Temple's bound or Lehmann's? 4 electrons in 5 orbitals of SiCl⁺ at 3.35 Å

SiCl⁺, with its nuclei 3.35 Å apart along z. We keep 4 electrons in 5 atom-centred combinations of RHF/cc-pVTZ orbitals, and freeze the other 26. They are 1 = p(Si→Cl), 2 = p(Cl→Si), 3 = py(Cl), 4 = px(Si), 5 = py(Si).
H = Σ h_pq E_pq + ½ Σ (pq|rs) (E_pq E_rs − δ_qr E_ps), where E_pq = a†_p↑ a_q↑ + a†_p↓ a_q↓. It is defined by these rounded integrals, in millihartree, with h_pq = h_qp and (pq|rs) = (qp|rs) = (rs|pq). Any others are small, and are set to zero.
h11 = −1138, h22 = −1837, h33 = −1810, h44 = −1045, h55 = −1043, h12 = −51, h35 = −8
(11|11) = 384, (11|22) = 198, (11|33) = 176, (11|44) = 333, (11|55) = 333, (22|22) = 526, (22|33) = 466, (22|44) = 164, (22|55) = 163, (33|33) = 526, (33|44) = 151, (33|55) = 150, (44|44) = 373, (44|55) = 332, (55|55) = 374
(12|12) = 4, (14|14) = 22, (15|15) = 22, (23|23) = 30, (45|45) = 21
(11|12) = 4

The aim is a narrow proved window on the lowest singlet level of one symmetry. The exact low levels and their states were computed first, by diagonalization. No proof relies on them, but they were used to pose the problem, and help to choose the symmetry, where to start, which bounds to try or keep and when to stop. A ket such as |02u0d⟩ is the normalized, spin-adapted configuration with those occupations n1, n2, …, where u and d are single electrons that raise and lower the running spin by ½ (Condon–Shortley phases, creators in orbital order). Numbers are shown rounded, so 0.00 need not be exactly zero, and bounds are rounded outwards. Any number whose inputs aren't all shown comes from unrounded values, and a list of the lowest or largest may stop within a tie.

Setting up
Every term of H conserves the parity of n4 and of n3 + n5. E₁ ≤ E₂ ≤ … are the levels of H on the 18 singlet configurations of 4 electrons with n4 even and n3 + n5 even.
Measure energies from ⟨ud200|H|ud200⟩ = h11 + h22 + 2h33 + (33|33) + (11|22) + 2(11|33) + 2(22|33) + (12|12) − (23|23) = −1138 − 1837 − 2·1810 + 526 + 198 + 2·176 + 2·466 + 4 − 30 = −4613. The mean field of |ud200⟩, F_pq = h_pq + Σ_r n_r [(pq|rr) − ½(pr|rq)], has F11 = −398, F22 = −476, F33 = −657, F44 = −257, F55 = −258, F12 = −49 and F35 = −8.
The lowest diagonal energies:
  |02u0d⟩ at −10, |ud200⟩ at 0, |02200⟩ at 175, |udu0d⟩ at 249, |uud0d⟩ at 293, |20200⟩ at 331

A trial state for E₁
Let ψ be the normalized lowest state in a trial space of selected configurations, with the mean μ (an upper bound), the residual r = (H − μ)ψ and the variance σ² = |r|². Select |ud200⟩. Then μ = 0.0 and σ² = 9750. Adding a configuration f, with residual r and Δ = H_ff − μ, should lower μ by the second-order gain √(Δ²/4 + r²) − Δ/2 ≈ r²/Δ. Each addition cancels its share of σ², but brings new residuals.
Candidates to add:
  |20200⟩ (p(Cl→Si) → p(Si→Cl)): r = −66, Δ = 331, gain 13, share 45%
  |02200⟩ (p(Si→Cl) → p(Cl→Si)): r = −72, Δ = 175, gain 26, share 53%
Add both. Then μ = −36.18 and σ² = 179. If the first level is E and the second is at least β > μ, then ⟨(H − E)(H − β)⟩ ≥ 0 gives Temple's bound E ≥ μ − σ²/(β − μ), whose last term is the loss.

How many states to follow
The eigenvalues θ₁ ≤ θ₂ ≤ … of H in a trial space of selected configurations (Ritz values) bound the levels from above. Their unit vectors φ_k, with the largest coefficient positive, have residuals r_k = (H − θ_k)φ_k outside that space. Select |02u0d⟩, |ud200⟩, |02200⟩, |20200⟩, |udu0d⟩, |02002⟩ and |22000⟩. Their matrix's lower triangle:
  |02u0d⟩: −10
  |ud200⟩: 0, 0
  |02200⟩: −11.3, −72.1, 175
  |20200⟩: 0, −66.5, 4, 331
  |udu0d⟩: −72.1, −11.3, 0, 0, 249
  |02002⟩: −11, 0, 0, 0, 0, 405
  |22000⟩: 0, 0, 0, 30, 0, 22, 357
The lowest Ritz values are −40.0, −25.9, 196.1 and 268.3, and |r₁|² = 168. As no β can pass θ₂, Temple's bound for φ₁ must lose at least 168/14.1 = 11. Lehmann's bound is Temple's for m states at once. If level m + 1 is at least β > θ_m, then levels 1 to m are at least the eigenvalues, in order, of the matrix L_kl = θ_k δ_kl − r_k·r_l/√((β − θ_k)(β − θ_l)).
Up to E₅, the exact levels have gaps of over 25 above E₂, E₃ and E₄. A proof was sought for each. To show Lehmann's bound, the gap above E₂ was picked, by comparing the results for two or more states. So follow two states.

A lower bound on E₃
Bounds on E₃ were sought with 23 choices of the squares to drop, and the one below was picked by its result. For any occupations ν, put ρ_pp = n_p − ν_p and, for p < q, ρ_pq = E_pq + E_qp. With a and b running over these pairs, H = c + Σ u_a ρ_a + W, where W = ½ Σ (a|b) ρ_a ρ_b and u_pq = h_pq + Σ_r [ν_r (pq|rr) − ½(pr|rq)]. Any part of W with a positive definite matrix is a sum of squares and can be dropped, as in Onsager's argument.
Take ν from |ud200⟩, so that u_pq = F_pq + ½ Σ_r (ν_r − 1)(pr|rq):
  u11 = −398 + ½(−22 − 22) = −420
  u22 = −476 + ½(30) = −461
  u33 = −657 + ½(526) = −394
  u44 = −257 + ½(−373 − 21) = −454
  u55 = −258 + ½(−21 − 374) = −455.5
  u12 = −49, u35 = −8
There W has the mean ½ Σ (pq|pq)⟨ρ_pq²⟩ = 2·4 + ½·22 + ½·22 + ½·30 = 45, so c = −45.
For a diagonal bound, keep back C = ½κ Σ (pp|qq) ρ_pp ρ_qq − ½η Σ ρ_pp² from W, and borrow ½ε ρ_pq² for each p < q, with ε large enough that the rest is positive definite given Σ ρ_pp = 0. Since ρ_pq is at most m = 2 − |n_p + n_q − 2| in size, H is at least the diagonal B = c + Σ u_pp ρ_pp + C − Σ |u_pq| m − ½ε Σ m². With κ = 1 and η = 5, an exact check allows ε = 0.5, and B is lowest in this sector for these occupations:
  02101, one singlet: −45 − 102.5 + 87 − 114 − 4.5 = −179
  11200, one singlet: −45 + 0 + 0 − 114 − 4.5 = −163.5
  02200, one singlet: −45 − 41 + 252 − 114 − 6 = 46
  11101, two singlets: −45 − 61.5 + 295 − 114 − 7 = 67.5
So E₁ ≥ −179, E₂ ≥ −164 and E₃ ≥ 46.

Trial states for E₁
Select |02u0d⟩, |ud200⟩, |02200⟩, |20200⟩, |udu0d⟩, |02002⟩ and |22000⟩, and follow two states. Then θ = (−40.0, −25.9) and |r|² = (168, 184). Here φ₁ = 0.80|ud200⟩ + 0.47|02u0d⟩ + 0.29|02200⟩ + 0.15|udu0d⟩ + …; φ₂ = 0.84|02u0d⟩ − 0.48|ud200⟩ + 0.20|udu0d⟩ − 0.12|02200⟩ + …. With β = 46, L11 = −40.0318 − 167.995/86.03 = −41.9845, L22 = −25.905 − 184.4/71.9 = −28.47 and L12 = −148/√(86.03·71.9) = −1.88. Its eigenvalues give E₁ ≥ −42.25 and E₂ ≥ −28.22.

Result
Here φ₁ = 0.80|ud200⟩ + 0.47|02u0d⟩ + 0.29|02200⟩ + 0.15|udu0d⟩ + …; φ₂ = 0.84|02u0d⟩ − 0.48|ud200⟩ + 0.20|udu0d⟩ − 0.12|02200⟩ + ….
So E₁ lies in [−42.25, −40.03], a window of 2.22. Also E₂ lies in [−28.22, −25.9]. Diagonalization gives E₁ = −40.32, E₂ = −26.27 and E₃ = 196 (computed). Even with the exact E₂ as β, Temple's bound for φ₁ would lose 168/14 = 12.
The bootstrap bounds an operator from below by writing it, at fixed electron number and spin, as a constant plus spin-summed squares |O|² = O†O of combinations of aa, a†a† or a†a (the P, Q and G conditions). Its certificates are checked exactly but not printed. The bootstrap of H itself was also solved along the way, and gives the unused bound E₁ ≥ −41.1, which is tighter than the −42.25 used above.

A second case: 4 electrons in 5 orbitals of SiCl⁺ at 4.00 Å

SiCl⁺, with its nuclei 4.00 Å apart along z. We keep 4 electrons in 5 atom-centred combinations of RHF/cc-pVTZ orbitals, and freeze the other 26. They are 1 = p(Si→Cl), 2 = p(Cl→Si), 3 = py(Cl), 4 = px(Si), 5 = py(Si).
Now H has these integrals:
h11 = −1025, h22 = −1749, h33 = −1750, h44 = −969, h55 = −970, h12 = −13, h35 = −1
(11|11) = 372, (11|22) = 156, (11|33) = 144, (11|44) = 330, (11|55) = 330, (22|22) = 514, (22|33) = 464, (22|44) = 135, (22|55) = 135, (33|33) = 530, (33|44) = 127, (33|55) = 127, (44|44) = 374, (44|55) = 332, (55|55) = 374
(12|12) = 2, (14|14) = 21, (15|15) = 21, (23|23) = 29, (45|45) = 21
(11|12) = −1, (22|12) = −3, (22|35) = −1, (33|12) = −4, (33|35) = −1, (44|12) = −2, (44|35) = −1, (55|12) = −2, (55|35) = −1
(13|23) = −1, (14|24) = −1, (15|23) = 1, (15|25) = −1

The aim is a narrow proved window on the lowest singlet level of one symmetry. Again the exact levels and states were used to pose the problem, and help to choose the symmetry, where to start, which bounds to try or keep and when to stop.

Setting up
Every term of H conserves the parity of n4 and of n3 + n5. E₁ ≤ E₂ ≤ … are the levels of H on the 18 singlet configurations of 4 electrons with n4 even and n3 + n5 even.
Measure energies from ⟨02u0d|H|02u0d⟩ = 2h22 + h33 + h55 + (22|22) + 2(22|33) + 2(22|55) + (33|55) − (23|23) = −2·1749 − 1750 − 970 + 514 + 2·464 + 2·135 + 127 − 29 = −4408. The mean field of |02u0d⟩ has F11 = −251.5, F22 = −650.5, F33 = −459, F44 = −250.5, F55 = −386 and F12 = −21, with the rest at most 4 in size.
The lowest diagonal energies:
  |02u0d⟩ at 0, |ud200⟩ at 9, |udu0d⟩ at 247, |02200⟩ at 252

A trial state for E₁
Select |02u0d⟩. Then μ = 0.0 and σ² = 951.
Candidates to add:
  |udu0d⟩ (p(Cl→Si) → p(Si→Cl)): r = −29.7, Δ = 247, gain 3.5, share 93%
  |02200⟩: r = −5.7, Δ = 252, gain 0.13, share 3%
Add |udu0d⟩, the best one of these for μ. Then μ = −3.5 and σ² = 94.4. Instead, |02200⟩ gives μ = −0.1, σ² = 921.

How many states to follow
Select |02u0d⟩, |ud200⟩, |udu0d⟩, |02200⟩, |20200⟩ and |uud0d⟩. Their matrix's lower triangle:
  |02u0d⟩: 0
  |ud200⟩: −1, 9
  |udu0d⟩: −29.7, −4.2, 247
  |02200⟩: −5.7, −32.5, 0, 252
  |20200⟩: 0, −29.7, −1, 2, 336
  |uud0d⟩: 0, 0, −43.3, 0, 1.7, 293
The lowest Ritz values are −4.47, 2.85, 223.85 and 256.0, and |r₁|² = 32.8. As no β can pass θ₂, Temple's bound for φ₁ must lose at least 32.8/7.3 = 4.4.
Up to E₅, the exact levels have gaps of over 25 above E₂, E₃ and E₄. A proof was sought for each. To show Lehmann's bound, the gap above E₂ was picked, by comparing the results for two or more states. So follow two states.

A lower bound on E₃
Bounds on E₃ were sought with 316 choices of the squares to drop, and the one below was picked by its result.
Take ν from |02u0d⟩, so that u_pq = F_pq + ½ Σ_r (ν_r − 1)(pr|rq):
  u11 = −251.5 + ½(−372 + 2 − 21) = −447
  u22 = −650.5 + ½(−2 + 514) = −394.5
  u33 = −459 + ½(29) = −444.5
  u44 = −250.5 + ½(−21 − 374) = −448
  u55 = −386 + ½(−21 − 21) = −407
  u12 = −21.5, u35 = −4
There W has the mean ½ Σ (pq|pq)⟨ρ_pq²⟩ = 2 + ½·21 + ½·29 + ½·21 = 37.5, so c = −37.5. With κ = 1 and η = 5, an exact check allows ε = 0.5, and B is lowest in this sector for these occupations:
  11200, one singlet: −37.5 − 90 + 87 − 51 − 4.5 = −96
  02101, one singlet: −37.5 + 0 + 0 − 51 − 4.5 = −93
  11101, two singlets: −37.5 − 52.5 + 282 − 51 − 7 = 134
  20200, one singlet: −37.5 − 142.5 + 418 − 51 − 6 = 181
So E₁ ≥ −96, E₂ ≥ −93 and E₃ ≥ 134.

Trial states for E₁
Select |02u0d⟩, |ud200⟩, |udu0d⟩, |02200⟩, |20200⟩ and |uud0d⟩, and follow two states. Then θ = (−4.5, 2.8) and |r|² = (32.8, 17.7). Here φ₁ = 0.94|02u0d⟩ + 0.31|ud200⟩ + 0.12|udu0d⟩ + 0.06|02200⟩ + …; φ₂ = 0.94|ud200⟩ − 0.32|02u0d⟩ + 0.11|02200⟩ + 0.08|20200⟩ + …. With β = 134, L11 = −4.466 − 32.8/138.5 = −4.703, L22 = 2.84683 − 17.743/131.153 = 2.71155 and L12 = 5.18/√(138.5·131.153) = 0.038. Its eigenvalues give E₁ ≥ −4.704 and E₂ ≥ 2.711.

Result
Here φ₁ = 0.94|02u0d⟩ + 0.31|ud200⟩ + 0.12|udu0d⟩ + 0.06|02200⟩ + …; φ₂ = 0.94|ud200⟩ − 0.32|02u0d⟩ + 0.11|02200⟩ + 0.08|20200⟩ + ….
So E₁ lies in [−4.704, −4.466], a window of 0.238. Also E₂ lies in [2.711, 2.847]. Diagonalization gives E₁ = −4.547, E₂ = 2.800 and E₃ = 223 (computed). Even with the exact E₂ as β, Temple's bound for φ₁ would lose 32.8/7.3 = 4.5.